Ground-state bootstrap of a soft mode with three components

On the whole of ℝ³, with ħ = 1, H = ½(p_x² + p_y² + p_z²) + V and
  V = −(x² + y² + z²) + 0.5(x² + y² + z²)² + (x²y² + x²z² + y²z²) + 0.25(x² + y² + z²)³ + (x + y + z).
Bound the ground energy E₀ on both sides.

Bounds, including derived ones, are rounded outwards (lower ones down, upper ones up). Widths and growth factors come from the printed numbers, and keep two significant digits.

Expanded, V = 0.25x⁶ + 0.75x⁴y² + 0.75x⁴z² + 0.75x²y⁴ + 1.5x²y²z² + 0.75x²z⁴ + 0.25y⁶ + 0.75y⁴z² + 0.75y²z⁴ + 0.25z⁶ + 0.5x⁴ + 2x²y² + 2x²z² + 0.5y⁴ + 2y²z² + 0.5z⁴ − x² − y² − z² + x + y + z. The ground state is invariant under (y, z) → (z, y) and (x, y) → (y, x). The partial derivatives of V are
  V_x = 1.5x⁵ + 3x³y² + 3x³z² + 1.5xy⁴ + 3xy²z² + 1.5xz⁴ + 2x³ + 4xy² + 4xz² − 2x + 1
  V_y = 1.5x⁴y + 3x²y³ + 3x²yz² + 1.5y⁵ + 3y³z² + 1.5yz⁴ + 4x²y + 2y³ + 4yz² − 2y + 1
  V_z = 1.5x⁴z + 3x²y²z + 3x²z³ + 1.5y⁴z + 3y²z³ + 1.5z⁵ + 4x²z + 4y²z + 2z³ − 2z + 1
Stationarity, ⟨[H, O]⟩ = 0, gives
  O = xp_x: ⟨p_x²⟩ = 1.5⟨x⁶⟩ + 3⟨x⁴y²⟩ + 3⟨x⁴z²⟩ + 1.5⟨x²y⁴⟩ + 3⟨x²y²z²⟩ + 1.5⟨x²z⁴⟩ + 2⟨x⁴⟩ + 4⟨x²y²⟩ + 4⟨x²z²⟩ − 2⟨x²⟩ + ⟨x⟩
  O = p_x: 1.5⟨x⁵⟩ + 3⟨x³y²⟩ + 3⟨x³z²⟩ + 1.5⟨xy⁴⟩ + 3⟨xy²z²⟩ + 1.5⟨xz⁴⟩ + 2⟨x³⟩ + 4⟨xy²⟩ + 4⟨xz²⟩ − 2⟨x⟩ + 1 = 0
So E₀ = ⟨ε⟩, with ε = x⁶ + 3x⁴y² + 3x⁴z² + 3x²y⁴ + 6x²y²z² + 3x²z⁴ + y⁶ + 3y⁴z² + 3y²z⁴ + z⁶ + 1.5x⁴ + 6x²y² + 6x²z² + 1.5y⁴ + 6y²z² + 1.5z⁴ − 2x² − 2y² − 2z² + 1.5x + 1.5y + 1.5z.

Every state has ⟨O†O⟩ ≥ 0, and the ground state also has ⟨O†[H, O]⟩ ≥ 0, as O cannot lower its energy.

Give weight 1 to x, y and z and weight 3 to each momentum. Both conditions, for all O up to a total weight, and stationarity, for products of two such O, form a semidefinite program in the moments. Its least and greatest ⟨H⟩ bound E₀, and its duals are checked exactly. The width between the bounds is relative to the zero-point energy, E₀ − min V ≈ 3.01.

constraints | free moments | lower | upper | width | seconds
⟨V⟩ with position moments only | 22 | −1.6914 | none | — | 0.04
weight 3, without ⟨O†[H, O]⟩ ≥ 0 | 21 | 1.273 | none | — | 0.07
weight 3 (23 operators) | 28 | 1.273 | 2.17 | 0.30 | 0.1
weight 4 (47 operators) | 62 | 1.3130 | 1.3249 | 0.0040 | 1
weight 5 (86 operators) | 114 | 1.31897 | 1.31956 | 2.0×10⁻⁴ | 6
weight 6 (150 operators) | 183 | 1.3192544 | 1.319271 | 5.5×10⁻⁶ | 40

Trial states give E₀ ≤ 1.402 (Hartree product) and E₀ ≤ 1.3192597 (24 oscillator states a variable). The bootstrap's upper bound passes the first at weight 4.

With constraints left out at weight 4, each bound's distance from the opposite end of the best interval, [1.3192544, 1.3192597], grows by the factor in brackets:

restriction | lower | upper
momenta appear in no product | 1.300 (×3.1) | 2.01 (×120)
no O above weight 3 mixes three variables | 1.3105 (×1.4) | 1.349 (×5.3)
⟨O†O⟩ only without momenta | −0.45 (×280) | 2.15 (×150)
⟨O†[H, O]⟩ ≥ 0 only to weight 3, stationarity kept | 1.3111 (×1.3) | 1.3258 (×1.2)
⟨O†O⟩ only to weight 3 | 1.273 (×7.4) | 2.02 (×120)

The same constraints bound other means. The further columns are uncertified.

mean of | certified at weight 4 | a loose optimum at weight 3, without ⟨O†[H, O]⟩ ≥ 0 | Hartree product state
x | [−0.2445, −0.2392] | −0.23 | −0.22
x² | [0.2928, 0.2969] | 0.31 | 0.28
xy | [0.0466, 0.0503] | 0.043 | 0.050
x⁴ | [0.2255, 0.2345] | 0.26 | 0.20
p_x² | [1.120, 1.131] | 1.11 | 1.13

The covariance of x and y is in [−0.0132, −0.0069], so they are anticorrelated. O = y − z + 0.1xy − 0.1xz + 0.09y² − 0.09z² − 0.1x²y + 0.1x²z + 0.04xy² − 0.04xz² has zero mean, ⟨O[H, O]⟩ ≤ 0.8404 and ⟨O²⟩ ≥ 0.4107, so E₁ − E₀ ≤ 2.047 (diagonalization gives 1.986). The harmonic approximation min V + ½Σω, with min V ≈ −1.691 and ω ≈ 0.87, 0.87, 3.43, gives 0.894, which is provably too low.